Five spins coupled to two boson modes

X and Z are Pauli matrices, a string is a product of them, and a₁ and a₂ annihilate bosons. Enclose the lowest eigenvalue E₀ of
  (a) H = −Z₁Z₂ + Z₂Z₃ − 2X₁ − 3X₂ − 2X₃ − 2X₄ − 4X₅ + a₁†a₁ + (a₁ + a₁†)(Z₁ + Z₂ + Z₃ + Z₄) + a₂†a₂ + (a₂ + a₂†)(Z₂ + 2Z₅)
  (b) H = −2Z₁Z₂ + Z₂Z₃ − 3X₁ − X₂ − X₃ − 4X₄ − 4X₅ + 4a₁†a₁ + (a₁ + a₁†)(Z₁ + Z₂ + Z₃ + Z₄) + 2a₂†a₂ + (a₂ + a₂†)(Z₂ + Z₅)
  (c) H = Z₁Z₂ − 2Z₂Z₃ − X₁ − 2X₂ − X₃ − 2X₄ − 4X₅ + 2a₁†a₁ + (a₁ + a₁†)(Z₁ + Z₂ + Z₃ + 2Z₄) + a₂†a₂ + (a₂ + a₂†)(2Z₂ + Z₅)

Bounds are rounded outwards (lower ones down, upper ones up). Percentages come from the rounded numbers as printed.

(a) A mode of frequency ω that couples to a spin operator Q has ωa†a + (a + a†)Q = ω(a + Q/ω)†(a + Q/ω) − Q²/ω. The first term is nonnegative, and is dropped. Here Q²/ω is
  (Z₁ + Z₂ + Z₃ + Z₄)²/1 = 4 + 2Z₁Z₂ + 2Z₁Z₃ + 2Z₁Z₄ + 2Z₂Z₃ + 2Z₂Z₄ + 2Z₃Z₄, for a₁
  (Z₂ + 2Z₅)²/1 = 5 + 4Z₂Z₅, for a₂
so H ≥ −9 + K, with K = −3Z₁Z₂ − Z₂Z₃ − 2X₁ − 3X₂ − 2X₃ − 2X₄ − 4X₅ − 2Z₁Z₃ − 2Z₁Z₄ − 2Z₂Z₄ − 2Z₃Z₄ − 4Z₂Z₅. On any set of mutually anticommuting strings P, Σ⟨P⟩² ≤ 1, because the operator Σ⟨P⟩P has the mean Σ⟨P⟩² and squares to that same number. These inequalities can be added with weights. The weighted sets
  4 × {Z₁Z₂, X₁}
  2 × {Z₁Z₂, X₂}
  1 × {X₁, Z₁Z₃}
  3 × {X₃, Z₁Z₃}
  2 × {Z₂Z₃, X₂}
  4 × {X₄, Z₁Z₄}
  4 × {X₂, Z₂Z₄}
  3 × {X₃, Z₃Z₄}
  1 × {X₄, Z₃Z₄}
  9 × {X₅, Z₂Z₅}
add up to 6⟨Z₁Z₂⟩² + 2⟨Z₂Z₃⟩² + 5⟨X₁⟩² + 8⟨X₂⟩² + 6⟨X₃⟩² + 5⟨X₄⟩² + 9⟨X₅⟩² + 4⟨Z₁Z₃⟩² + 4⟨Z₁Z₄⟩² + 4⟨Z₂Z₄⟩² + 4⟨Z₃Z₄⟩² + 9⟨Z₂Z₅⟩² ≤ 33. By Cauchy–Schwarz, with each squared coupling divided by its coefficient in that sum,
  ⟨K⟩² ≤ 33·(9/6 + 1/2 + 4/5 + 9/8 + 4/6 + 4/5 + 16/9 + 4/4 + 4/4 + 4/4 + 4/4 + 16/9) = 51271/120,
so E₀ ≥ −29.6703.

For an upper bound, give the spins (⟨Z⟩, ⟨X⟩) = (−0.96, 0.28), (−0.96, 0.28), (−0.96, 0.28), (−0.96, 0.28), (−0.96, 0.28), so that ⟨Q⟩ is −3.84 for a₁ and −2.88 for a₂. A coherent state with a = −⟨Q⟩/ω adds −⟨Q⟩²/ω, and ⟨H⟩ = −(−0.96)·(−0.96) + (−0.96)·(−0.96) − 2·0.28 − 3·0.28 − 2·0.28 − 2·0.28 − 4·0.28 − 14.7456 − 8.2944 = −26.68.

Hence −29.6703 ≤ E₀ ≤ −26.68, a gap of 11% of the trial energy's depth below the mean over all spin states with no bosons (at 0).

(b) Here Q²/ω is
  (Z₁ + Z₂ + Z₃ + Z₄)²/4 = 1 + (1/2)Z₁Z₂ + (1/2)Z₁Z₃ + (1/2)Z₁Z₄ + (1/2)Z₂Z₃ + (1/2)Z₂Z₄ + (1/2)Z₃Z₄, for a₁
  (Z₂ + Z₅)²/2 = 1 + Z₂Z₅, for a₂
so H ≥ −2 + K, with K = −(5/2)Z₁Z₂ + (1/2)Z₂Z₃ − 3X₁ − X₂ − X₃ − 4X₄ − 4X₅ − (1/2)Z₁Z₃ − (1/2)Z₁Z₄ − (1/2)Z₂Z₄ − (1/2)Z₃Z₄ − Z₂Z₅. The weighted sets
  8 × {Z₁Z₂, X₁}
  2 × {Z₁Z₂, X₂}
  2 × {X₃, Z₁Z₃}
  1 × {Z₂Z₃, X₂}
  1 × {Z₂Z₃, X₃}
  3 × {X₄, Z₁Z₄}
  3 × {X₄, Z₂Z₄}
  3 × {X₄, Z₃Z₄}
  9 × {X₅, Z₂Z₅}
add up to 10⟨Z₁Z₂⟩² + 2⟨Z₂Z₃⟩² + 8⟨X₁⟩² + 3⟨X₂⟩² + 3⟨X₃⟩² + 9⟨X₄⟩² + 9⟨X₅⟩² + 2⟨Z₁Z₃⟩² + 3⟨Z₁Z₄⟩² + 3⟨Z₂Z₄⟩² + 3⟨Z₃Z₄⟩² + 9⟨Z₂Z₅⟩² ≤ 32. By Cauchy–Schwarz,
  ⟨K⟩² ≤ 32·((25/4)/10 + (1/4)/2 + 9/8 + 1/3 + 1/3 + 16/9 + 16/9 + (1/4)/2 + (1/4)/3 + (1/4)/3 + (1/4)/3 + 1/9) = 632/3,
so E₀ ≥ −16.5144.

For an upper bound, give the spins (⟨Z⟩, ⟨X⟩) = (−0.6, 0.8), (−0.96, 0.28), (0, 1), (−0.28, 0.96), (−0.28, 0.96), so that ⟨Q⟩ is −1.84 for a₁ and −1.24 for a₂. Then ⟨H⟩ = −2·(−0.6)·(−0.96) − 3·0.8 − 0.28 − 1 − 4·0.96 − 4·0.96 − 0.25·3.3856 − 0.5·1.5376 = −14.1272.

Hence −16.5144 ≤ E₀ ≤ −14.1272, a gap of 17% of the trial energy's depth below the mean over all spin states with no bosons (at 0).

(c) Here Q²/ω is
  (Z₁ + Z₂ + Z₃ + 2Z₄)²/2 = 7/2 + Z₁Z₂ + Z₁Z₃ + 2Z₁Z₄ + Z₂Z₃ + 2Z₂Z₄ + 2Z₃Z₄, for a₁
  (2Z₂ + Z₅)²/1 = 5 + 4Z₂Z₅, for a₂
so H ≥ −17/2 + K, with K = −3Z₂Z₃ − X₁ − 2X₂ − X₃ − 2X₄ − 4X₅ − Z₁Z₃ − 2Z₁Z₄ − 2Z₂Z₄ − 2Z₃Z₄ − 4Z₂Z₅. The weighted sets
  1 × {X₁, Z₁Z₃}
  3 × {Z₂Z₃, X₂}
  1 × {X₁, Z₁Z₄}
  1 × {X₄, Z₁Z₄}
  2 × {X₄, Z₂Z₄}
  2 × {X₃, Z₃Z₄}
  5 × {X₅, Z₂Z₅}
add up to 3⟨Z₂Z₃⟩² + 2⟨X₁⟩² + 3⟨X₂⟩² + 2⟨X₃⟩² + 3⟨X₄⟩² + 5⟨X₅⟩² + ⟨Z₁Z₃⟩² + 2⟨Z₁Z₄⟩² + 2⟨Z₂Z₄⟩² + 2⟨Z₃Z₄⟩² + 5⟨Z₂Z₅⟩² ≤ 15. By Cauchy–Schwarz,
  ⟨K⟩² ≤ 15·(9/3 + 1/2 + 4/3 + 1/2 + 4/3 + 16/5 + 1 + 4/2 + 4/2 + 4/2 + 16/5) = 301,
so E₀ ≥ −17/2 − √301 ≥ −25.8494.

For an upper bound, give the spins (⟨Z⟩, ⟨X⟩) = (0.96, 0.28), (1, 0), (0.96, 0.28), (0.96, 0.28), (0.8, 0.6), so that ⟨Q⟩ is 4.84 for a₁ and 2.8 for a₂. Then ⟨H⟩ = 0.96 − 2·0.96 − 0.28 − 0.28 − 2·0.28 − 4·0.6 − 0.5·23.4256 − 7.84 = −24.0328.

Hence −25.8494 ≤ E₀ ≤ −24.0328, a gap of 7.6% of the trial energy's depth below the mean over all spin states with no bosons (at 0).